Ground-state bootstrap of two coupled Kerr oscillators with two-photon driving

Bosonic modes a and b have, with no cut-off on the number of quanta,
  H = a†²a² − 4a†a − 0.25(a†² + a²) + b†²b² − b†b − (b†² + b²) − 0.5(a†b + b†a) + 0.25(a†b†a + a†ab).
Bound its lowest eigenvalue E₀ on both sides.

Bounds, including derived ones, are rounded outwards (lower ones down, upper ones up). Widths and growth factors come from the printed numbers.

Means are taken in a ground state, averaged over complex conjugation, so they are real. The equations of motion are
  [a, H] = 2a†a² + 0.25b†a + 0.25ab − 0.5a† − 4a − 0.5b
  [b, H] = 2b†b² + 0.25a†a − 0.5a − 2b† − b
Stationarity, ⟨[O, H]⟩ = 0, gives
  O = a: 2⟨a†a²⟩ + 0.25⟨ab⟩ + 0.25⟨b†a⟩ − 4.5⟨a⟩ − 0.5⟨b⟩ = 0
  O = b: 2⟨b†b²⟩ + 0.25⟨a†a⟩ − 0.5⟨a⟩ − 3⟨b⟩ = 0
  O = a²: 4⟨a†a³⟩ + 0.5⟨a²b⟩ + 0.5⟨b†a²⟩ − 6⟨a²⟩ − ⟨a†a⟩ − ⟨ab⟩ − 0.5 = 0
  O = a†b: −2⟨a†b†a²⟩ + 2⟨b†²ab⟩ + 0.25⟨a†a²⟩ − 0.25⟨b†ab⟩ − 0.25⟨b†²a⟩ − 0.5⟨a†a⟩ − 1.5⟨ab⟩ + 3⟨b†a⟩ + 0.5⟨b†b⟩ = 0
  O = ab: 2⟨a†a²b⟩ + 2⟨b†ab²⟩ + 0.25⟨a†a²⟩ + 0.25⟨ab²⟩ + 0.25⟨b†ab⟩ − 0.5⟨a²⟩ − 5⟨ab⟩ − 2.5⟨b†a⟩ − 0.5⟨b²⟩ + 0.25⟨a⟩ = 0
No operator lowers the ground energy, so ⟨O†[H, O]⟩ ≥ 0:
  O = a: −2⟨a†²a²⟩ − 0.5⟨a†ab⟩ + 0.5⟨a²⟩ + 4⟨a†a⟩ + 0.5⟨b†a⟩ ≥ 0
  O = a†: 2⟨a†²a²⟩ + 0.5⟨a†ab⟩ − 0.5⟨a²⟩ − 0.5⟨b†a⟩ + 0.5⟨b⟩ − 4 ≥ 0
  O = b: −2⟨b†²b²⟩ − 0.25⟨a†ab⟩ + 0.5⟨b†a⟩ + 2⟨b²⟩ + ⟨b†b⟩ ≥ 0
  O = b†: 2⟨b†²b²⟩ + 0.25⟨a†ab⟩ − 0.5⟨b†a⟩ − 2⟨b²⟩ + 3⟨b†b⟩ − 1 ≥ 0
  O = a†a: ⟨a²⟩ + 0.5⟨b†a⟩ ≥ 0
  O = a†b: 2⟨a†²b†a²b⟩ − 2⟨a†b†²ab²⟩ − 0.25⟨a†²a²b⟩ + 0.5⟨a†b†ab²⟩ + 0.5⟨a†b†a²⟩ − 0.5⟨b†a²b⟩ + 2⟨a†ab²⟩ + ⟨a†b†ab⟩ − 0.5⟨b†²ab⟩ − 2⟨b†²b²⟩ − 0.5⟨a†ab⟩ + 0.5⟨b†b²⟩ + 0.5⟨b†a⟩ + 2⟨b²⟩ − 3⟨b†b⟩ ≥ 0

For a short certificate, H equals −13.9 + v†Gv, where the positive pivots of G's Gaussian elimination show that it is a sum of squares:
  v = (b², b†b, a†a, b, a, b†, a†, 1), G = [0.554, 0, 0, 0.031, 0, 0, 0, −1.03; 0, 0.446, 0, −0.229, 0.004, 0.198, −0.004, −1.08; 0, 0, 1, 0.193, −0.357, 0.057, 0.357, −2.93; 0.031, −0.229, 0.193, 0.577, −0.547, 0.03, 0.165, 0.33; 0, 0.004, −0.357, −0.547, 0.696, −0.165, −0.25, 0.59; 0, 0.198, 0.057, 0.03, −0.165, 0.137, 0.047, −0.528; 0, −0.004, 0.357, 0.165, −0.25, 0.047, 0.164, −0.947; −1.03, −1.08, −2.93, 0.33, 0.59, −0.528, −0.947, 13.599], pivots ≈ 0.55, 0.45, 1.0, 0.42, 0.030, 0.0080, 0.0049, 0.094
So E₀ ≥ −13.9.

By themselves, squares O†O with O above degree 2 add nothing, since their leading terms can't cancel. They count in the rows that impose both ⟨O†O⟩ ≥ 0 and ⟨O†[H, O]⟩ ≥ 0. The table has the least and greatest ⟨H⟩ that the constraints allow, for all O up to a degree, from exactly checked semidefinite duals. The width between them is relative to 1.65, the best upper bound's gain over the best coherent state, whose energy is about −11.108.

constraints | free moments | lower | upper | width | seconds
squares only | 37 | −12.786 | none | — | 0.05
both, degree 2 | 52 | −12.784 | −3.15 | 5.8 | 0.2
both, degree 3 | 121 | −12.76111 | −7.83 | 3.0 | 2
both, degree 4 | 229 | −12.76085677 | −10.76 | 1.2 | 22

A trial state with 30 oscillator states a mode gives E₀ ≤ −12.76085675. With constraints left out at degree 3, each bound's distance from the opposite end of the best interval, [−12.76085677, −12.76085675], grows by the factor in brackets:

restriction | lower | upper
O above degree 2 only annihilates | −12.7681 (×29) | −3.71 (×1.8)
O above degree 2 has at most one creation operator | −12.7628 (×7.7) | −4.18 (×1.7)
no O above degree 2 mixes modes | −12.7629 (×8.1) | −6.84 (×1.2)
⟨O†[H, O]⟩ ≥ 0 only to degree 2, stationarity kept | −12.76155 (×2.7) | −4.31 (×1.7)
⟨O†O⟩ only to degree 2 | −12.7694 (×34) | −6.78 (×1.2)

With ⟨H⟩ at most the trial state's energy, the constraints bound other means, beside uncertified values.

mean of | certified at degree 3 | an optimum with squares only
a†a | [3.1796, 3.1818] | 3.18
b†b | [2.20183, 2.20257] | 2.21
a†²a² | [7.8085, 7.8185] | 7.77
a† + a | [−3.2964, −3.2925] | −3.23
a†² + a² | [4.2527, 4.2586] | 4.27
a†b + b†a | [4.8861, 4.8910] | 4.89
a†b† + ab | [4.7869, 4.7925] | 4.80
a†b†ab | [6.9475, 6.9527] | 6.97

The best coherent state, rounded to a = −1.7 and b = −1.4, gives E₀ ≤ −11.094. The ratio ⟨a†²a²⟩/⟨a†a⟩² is in [0.7712, 0.7734], so the number distribution is narrower than Poisson's. The variance of a + a† is in [0.745, 0.782], below the vacuum's 1. The covariance of a†a and b†b is negative, in [−0.061, −0.048].